Stability against breakup of charges (−1, +2, +2, −1, −1) of masses (5, 1.5, 1, 1, 1) in a plane

Five point charges move in a continuous plane, with H = Σ pᵢ²/2mᵢ + Σᵢ<ⱼ qᵢqⱼ/rᵢⱼ and ħ = 1. Particles 1 to 5 have charges −1, +2, +2, −1, −1 and masses 5, 1.5, 1, 1, 1. E is the bottom of the spectrum, at zero total momentum, with identical particles symmetric in space. Labels such as 12 name groups of particles. Is there a bound state, and by how much?

All bounds are rounded outwards (lower ones down, upper ones up), with T and the required −V rounded up. Percentages come from the printed numbers and, except the first trial function's, are rounded down.

By the HVZ theorem the continuum starts at the lowest breakup into two fragments. A trial energy proves binding only against lower bounds on those. A fragment with no attraction counts as 0, and a pair with attraction −g/r and ν = 1/mᵢ + 1/mⱼ has −2g²/ν. Triples are bounded below by a verified local energy (Barta) or by their pairs, and quadruples by a splitting into triples. Upper bounds come from Gaussians or from their own breakups. Rounded outwards:
12: g = 2, ν = 13/15, energy [−9.2308, −9.2307]
13: g = 2, ν = 1.2, energy [−6.6667, −6.6666]
24, 25: g = 2, ν = 5/3, energy −4.8
34, 35: g = 2, ν = 2, energy −4
123: [−9.2486, −9.2307], not shown to be below its pair 12
124, 125: [−11.1922, −11.1482], at least 20% below its pair 12
134, 135: [−8.4912, −8.4541], at least 26% below its pair 13
234, 235: [−4.8092, −4.8000], not shown to be below its pair 24
245: [−7.1999, −7.1738], at least 49% below its pair 24
345: [−6.0567, −6.0335], at least 50% below its pair 34
1234, 1235: [−14.5415, −13.2307]
1245: [−11.9645, −11.4297]
1345: [−9.3216, −8.7346]
2345: [−10.0164, −8.8000]

The breakups, up to symmetry, are:
fragments | their charges | energy
345 + 12 | 0, +1 | [−15.2875, −15.2642]
124 + 35 | 0, +1 | [−15.1922, −15.1482]
245 + 13 | 0, +1 | [−13.8666, −13.8404]
134 + 25 | 0, +1 | [−13.2912, −13.2541]
1234 + 5 | +2, −1 | [−14.5415, −13.2307]
1245 + 3 | −1, +2 | [−11.9645, −11.4297]
123 + 45 | +3, −2 | [−9.2486, −9.2307]
2345 + 1 | +2, −1 | [−10.0164, −8.8000]
1345 + 2 | −1, +2 | [−9.3216, −8.7346]
234 + 15 | +3, −2 | [−4.8092, −4.8000]
145 + 23 | −3, +4 | 0
The lowest is 345 + 12.

A first trial function is exp(−Σ aᵢⱼrᵢⱼ²), with a₁₂ = 8.4, a₁₃ = 0.029, a₂₄ = a₂₅ = 0.015, a₃₄ = a₃₅ = 1.1 and the rest zero. Its kinetic energy is Σaν ≈ (8.4 × 13/15 + 0.029 × 1.2 + 2 × 0.015 × 5/3 + 2 × 1.1 × 2) ≈ 11.76. Each ⟨1/r⟩ is √(2π/Ω), where Ω is the pair's resistance in a network of conductances aᵢⱼ: Ω₁₂ = 0.1188, Ω₁₃ = 17.10, Ω₁₄ = Ω₁₅ = 17.54, Ω₂₃ = 17.09, Ω₂₄ = Ω₂₅ = 17.53, Ω₃₄ = Ω₃₅ = 0.9000, Ω₄₅ = 1.794. The potential energy is −2 × 7.272 − 2 × 0.6062 + 2 × 0.5985 + 4 × 0.6063 − 4 × 0.5987 − 4 × 2.642 + 1.871 ≈ −23.23. The total, about −11.47, is 25% short of −15.2875.

Sums of such Gaussians, symmetrized and with every aᵢⱼ locally optimized as a random search adds terms, under a growing cap on their widths, give in ball arithmetic the upper bounds U. Margins are relative, and rounded down.
Gaussians | U | margin below −15.2875 | below −15.2642 (no proof) | seconds
1 | −12.22 | −20.1% | −20.0% | 0.06
4 | −14.78 | −3.32% | −3.18% | 0.3
12 | −15.99 | 4.59% | 4.75% | 0.7
35 | −16.4778 | 7.78% | 7.95% | 1.8
100 | −16.5932 | 8.54% | 8.70% | 4.7
300 | −16.6148 | 8.68% | 8.84% | 24

U first passes −15.2875 with 12 Gaussians. The system is bound, by at least 1.32. A separate splitting of H into triples gives E ≥ −22.740, so the binding energy is at most 7.48.

In the last trial state (⟨1/r⟩ is rounded so as to raise the energy, and ⟨r⟩ is uncertified):
pairs | qᵢqⱼ | ⟨1/r⟩ | ⟨r⟩ | ⟨r⟩ of the pair alone
12 | −2 | 7.7118 | 0.284 | 0.217
13 | −2 | 3.4501 | 0.599 | 0.300
14, 15 | +1 | 2.7984 | 0.595 | –
23 | +4 | 2.1022 | 0.692 | –
24, 25 | −2 | 3.3850 | 0.586 | 0.417
34, 35 | −2 | 3.4038 | 0.576 | 0.500
45 | +1 | 2.2446 | 0.716 | –
Its potential energy is thus V ≤ −33.228, and its kinetic energy is found to be T ≤ 9.5268/m₁ + 9.3948/m₂ + 3.5321/m₃ + 2.4572/m₄ + 2.4572/m₅. For other masses the same state, best dilated, gives E ≤ −V²/(4T). That proves binding if it's below each breakup whose fragments don't have opposite charges, since a 1/r tail binds any that do. For a fragment of three or more, lighter particles keep the lower bound, and ones f times as heavy at worst multiply it by f. For example:
change | T | E ≤ | those breakups ≥ | verdict
m₁ × 0.8 | 17.092 | −16.149 | −15.193 (124 + 35) | bound
m₁ × 1.25 | 16.234 | −17.002 | −17.991 (124 + 35) | undecided
m₂ × 0.8 | 18.181 | −15.182 | −15.193 (124 + 35) | undecided
m₂ × 1.25 | 15.363 | −17.966 | −17.991 (124 + 35) | undecided
m₃ × 0.8 | 17.499 | −15.773 | −15.288 (12 + 345) | bound
m₃ × 1.25 | 15.909 | −17.350 | −16.802 (12 + 345) | bound
m₄ × 0.8 | 17.230 | −16.020 | −15.288 (12 + 345) | bound
m₄ × 1.25 | 16.124 | −17.118 | −17.991 (124 + 35) | undecided
m₄ and m₅ × 0.8 | 17.844 | −15.468 | −15.288 (12 + 345) | bound
m₄ and m₅ × 1.25 | 15.633 | −17.656 | −18.435 (124 + 35) | undecided
At the original masses it's enough that −V ≥ 31.876 > √(4 × 16.616 × 15.2875). The repulsions add up to at most 16.26 and can only raise thresholds, so they could all be 8.3% stronger.